A two-dimensional donor in a lens-shaped cavity and an electric field

Hard parabolas keep an electron to r + z < 2 and r − z < 2, with H = −½∇² − 1/r + z, in effective atomic units. Enclose E, the lowest level that is even in y, in the continuum (y, z) plane.

Bounds are rounded outwards (lower ones down, upper ones up), as are the least and greatest ratios before they are added. Gaps come from the printed numbers.

The cavity runs from z = −1 to 1, so the free atom gives E ≥ −2 − 1.

With ξ = r + z, η = r − z and ψ = f(ξ)g(η), r(H − ε)ψ/ψ = α(ξ) + β(η) − 1, where
  αf = −ξf″ − ½f′ + (0.25ξ² − ½εξ)f,
  βg = −ηg″ − ½g′ + (−0.25η² − ½εη)g.
For positive f and g that vanish at the wall, min α + min β ≥ 1 proves E ≥ ε, and max α + max β ≤ 1 proves E ≤ ε, since (H − ε)ψ/ψ then has one sign (Barta). Put ξ = 2t in f and η = 2t in g, with derivatives in t from now on. When a quotient's numerator and denominator are expanded in t^j(1 − t)^(n − j), it is a weighted mean of the ratios of their coefficients.

At ε = −2.1:
  αf = −½t f″ − 0.25f′ + (2.1t + t²)f, and a finite α needs f″(1) = −½f′(1),
  f = (1 − t)(9 − 10t + 6t² − t³) = 9 − 19t + 16t² − 7t³ + t⁴,
  α = (4.75 − 0.35t − 5t² + 2.6t³ + 3.9t⁴ − t⁵)/(9 − 10t + 6t² − t³),
  with ratios 4.75/9 ≈ 0.528, 23.4/35 ≈ 0.669, 41.1/56 ≈ 0.734, 33/47 ≈ 0.702, 16.45/21 ≈ 0.783, 4.9/4 ≈ 1.225.
  βg = −½t g″ − 0.25g′ + (2.1t − t²)g, and a finite β needs g″(1) = −½g′(1),
  g = (1 − t)(7 − 7t + 7t² − 4t³ + t⁴) = 7 − 14t + 14t² − 11t³ + 5t⁴ − t⁵,
  β = (3.5 − 2.8t + 2.05t² + 10.45t³ − 15.4t⁴ + 6.1t⁵ − t⁶)/(7 − 7t + 7t² − 4t³ + t⁴),
  with ratios 3.5/7 ≈ 0.500, 18.2/35 ≈ 0.520, 40.55/77 ≈ 0.527, 60.65/94 ≈ 0.645, 52.75/66 ≈ 0.799, 21.85/25 ≈ 0.874, 2.9/4 ≈ 0.725.
Since 0.52 + 0.50 > 1, E ≥ −2.1.

At ε = −1.5:
  αf = −½t f″ − 0.25f′ + (1.5t + t²)f,
  f = (1 − t)(9 − 10t + 7t² − 3t³ + t⁴) = 9 − 19t + 17t² − 10t³ + 4t⁴ − t⁵,
  α = (4.75 − 7.25t + 10.75t² − 10.75t³ + 2.5t⁴ − 1.5t⁵ + t⁶)/(9 − 10t + 7t² − 3t³ + t⁴),
  with ratios 4.75/9 ≈ 0.5278, 21.25/44 ≈ 0.4830, 45.75/92 ≈ 0.4973, 54.75/105 ≈ 0.5214, 33.5/69 ≈ 0.4855, 6.5/25 ≈ 0.2600, −0.5/4 ≈ −0.1250.
  βg = −½t g″ − 0.25g′ + (1.5t − t²)g,
  g = (1 − t)(20 − 17t + 14t² − 6t³ + t⁴) = 20 − 37t + 31t² − 20t³ + 7t⁴ − t⁵,
  β = (9.25 − 7.25t − 7.75t² + 26.75t³ − 23t⁴ + 7.5t⁵ − t⁶)/(20 − 17t + 14t² − 6t³ + t⁴),
  with ratios 9.25/20 ≈ 0.4625, 48.25/103 ≈ 0.4684, 94.75/229 ≈ 0.4138, 108.25/280 ≈ 0.3866, 77/197 ≈ 0.3909, 30/75 ≈ 0.4000, 4.5/12 ≈ 0.3750.
Since 0.528 + 0.469 < 1, E ≤ −1.5.

Polynomials fitted to flatten α and β do better, and are checked exactly. Numerical solutions guide the fits and each ε. The ranges are taken at ε ≈ E, and gaps are relative to the free level's binding 2. Degrees 2 and 3 gave no enclosure.
degree | range of α | range of β | lower | upper | relative gap | seconds
4 | 0.071 | 0.053 | −2.10 | −1.32 | 0.39 | 0.2
6 | 2.6e-4 | 0.0015 | −1.6539 | −1.6453 | 0.0043 | 0.1
8 | 4.5e-6 | 1.7e-5 | −1.64969 | −1.64957 | 6.0e-5 | 0.2
11 | 3.0e-9 | 1.0e-8 | −1.649628029 | −1.649627964 | 3.3e-8 | 0.2
α and β approach the separation constants 0.5290 and 0.4710 (uncertified).

Varying the coefficient of z:
coefficient of z | lower | upper
−1 | −1.6497 | −1.6496
0 | −1.6362 | −1.6361
1 | −1.6497 | −1.6496
2 | −1.6901 | −1.6900
E is concave in that coefficient, so at 1 the chords give −0.041 ≤ ⟨z⟩ ≤ −0.013.